Bounds on the hydrogen-migration energies of HSiP

HSiP lies in the yz plane, with z pointing from Si to P and H on the +y side. The geometries, and the symmetries whose lowest states are wanted, are (each labelled in its own group):
∠HSiP | Si–H | Si–P | state | configuration
50° | 1.75 Å | 2.04 Å | ¹A′ in Cs | 9a′² 10a′² 11a′² 12a′² 3a″²
70° | 1.58 Å | 2.04 Å | ¹A′ in Cs | 9a′² 10a′² 11a′² 12a′² 3a″²
90° | 1.52 Å | 2.05 Å | ¹A′ in Cs | 9a′² 10a′² 11a′² 3a″² 12a′²
180° | 1.49 Å | 1.96 Å | ¹A₁ in C₂v | 7σ² 8σ² 9σ² 3π⁴

At each geometry Ĥ is the Coulomb Hamiltonian of 10 electrons (20 more are frozen) in 9 orbitals: the highest occupied orbitals of restricted Hartree–Fock in cc-pVTZ, and the virtual combinations that complete the STO-3G space by largest overlap. Its rounded integrals define a finite-basis problem, not the continuum one. Bound the energy differences, in mEh, from k Lanczos steps on each Hartree–Fock (HF) determinant. Bounds are rounded outwards. Widths are taken from the printed bounds; other table entries, intermediate steps and diagnostics use unrounded values.

As exceptions, Ritz differences, bounds on differences and percentages based on them come from bounds that are already rounded. The percentage after “at least” is rounded down.

Count each spectrum from its own HF energy (−630.191 Eh at 180°), so that the first Lanczos element is a₁ = 0. Later diagonal elements are a_k, and off-diagonal ones b_k. β is the second level rounded down, proved by an untimed Cholesky factorization of the whole matrix with its lowest state lifted. Percentages are the largest uncertified weights of excitations.
∠HSiP | HF energy | states | second level | β | largest part of b₁² | b₁ | a₂ | b₂
50° | −22.37045 | 2744 | 87% 12a′ → 13a′ | 135 | 11% 12a′ 3a″ → 4a″ 15a′ | 289.23 | 1247.67 | 557.98
70° | 5.52481 | 2744 | 82% 12a′ → 13a′ | 63 | 6.4% 12a′ 3a″ → 4a″ 15a′ | 275.15 | 1205.37 | 552.90
90° | 15.74622 | 2744 | 73% 12a′ → 13a′ | 42 | 5.1% 3a″² → 4a″² | 271.12 | 1198.12 | 553.60
180° | 0 | 1436 | 93% 3π → 4π | 144 | 30% 3π² → 4π² | 322.12 | 1267.84 | 632.34

The lowest Ritz value U is an upper bound, and Temple's U − σ²/(β − U) a lower one. Lehmann's, the best from the same moments, is the lowest level after adding the diagonal element that makes β an eigenvalue. Take k = 2. At 50°, U = 1247.67/2 − √(1247.67²/4 + 289.23²) ≈ −63.79, with the residual σ = 557.98×63.79/√(289.23² + 63.79²) = 120.17, so Temple gives −63.79 − 120.17²/198.79 ≈ −136.5. Lehmann's extra element is 135 + 557.98²/(1247.67 − 135 + 289.23²/135) = 314.7, which gives −125.6. At 90°, U = 1198.12/2 − √(1198.12²/4 + 271.12²) ≈ −58.50, with the residual σ = 553.60×58.50/√(271.12² + 58.50²) = 116.76, so Temple gives −58.50 − 116.76²/100.50 ≈ −194.2. Lehmann's extra element is 42 + 553.60²/(1198.12 − 42 + 271.12²/42) = 147.5, which gives −174.6.

To enclose the difference between 90° and 50° (uncertified, 36.28), start from that of the HF energies, add a bound on the first one's correlation energy, and subtract the opposite bound on the second's. The correlation energies shown use Lehmann's bound:
k | ms | correlation, 50° | correlation, 90° | Ritz difference (no bound) | Temple | Lehmann | width/difference
1 | 15 | [−619.7, 0] | [−1750.2, 0] | 38.1 | [−1712.1, 657.9] | [−1712.1, 657.9] | 65
2 | 29 | [−125.6, −63.7] | [−174.6, −58.4] | 43.4 | [−92.4, 116.3] | [−72.8, 105.4] | 4.9
3 | 44 | [−83.8, −71.4] | [−96.7, −66.8] | 42.72 | [0.5, 58.9] | [12.8, 55.2] | 1.2
4 | 59 | [−76.8, −73.0] | [−83.2, −69.7] | 41.42 | [14.1, 47.4] | [27.9, 45.3] | 0.48
6 | 88 | [−74.54, −73.90] | [−78.0, −73.5] | 38.52 | [20.31, 39.87] | [34.01, 39.16] | 0.14
8 | 120 | [−74.27, −74.11] | [−76.8, −75.3] | 36.93 | [30.42, 37.42] | [35.42, 37.09] | 0.046
10 | 150 | [−74.213, −74.180] | [−76.26, −75.76] | 36.54 | [34.976, 36.629] | [36.036, 36.570] | 0.015
12 | 180 | [−74.200, −74.193] | [−76.09, −75.92] | 36.39 | [35.799, 36.404] | [36.219, 36.397] | 0.0049
16 | 240 | [−74.196, −74.195] | [−76.036, −76.022] | 36.29 | [36.199, 36.291] | [36.275, 36.291] | 0.00044

Against the uncertified −74.20 and −76.03, the printed upper bounds at k = 4 are off by 1.2 and 6.33, which cancel to 5.13 in their difference. In the enclosure they add, along with Lehmann's 2.6 and 7.17, to 17.3 before its own rounding. The first row to prove that 90° lies above 50° is k = 3. Correlation within this space lowers the difference by at least 4.7%.

∠HSiP | largest weights (uncertified) | correlation, k = 16 | above 50° | kJ/mol | CCSD(T), kJ/mol
50° | 93% RHF and 1.1% 3a″² → 4a″² | [−74.196, −74.195] | 0 | 0 | 0
70° | 91% RHF and 1.1% 11a′ 3a″ → 13a′ 4a″ | [−73.027, −73.022] | [29.063, 29.070] | [76.30, 76.33] | 74.8
90° | 87% RHF and 2.2% 12a′ → 13a′ | [−76.036, −76.022] | [36.275, 36.291] | [95.23, 95.29] | 91.6
180° | 91% RHF and 4.3% 3π² → 4π² | [−93.523, −93.521] | [3.042, 3.046] | [7.98, 8.00] | 33.1

No other symmetry of the same spin in this space falls below these bounds. So in this model any path from 50° through the 90° geometry climbs at least 95.23 kJ/mol; other paths are not bounded. The last column, uncertified, correlates the valence electrons in all of cc-pVTZ. It puts 90° 3.8% below the middle of its interval.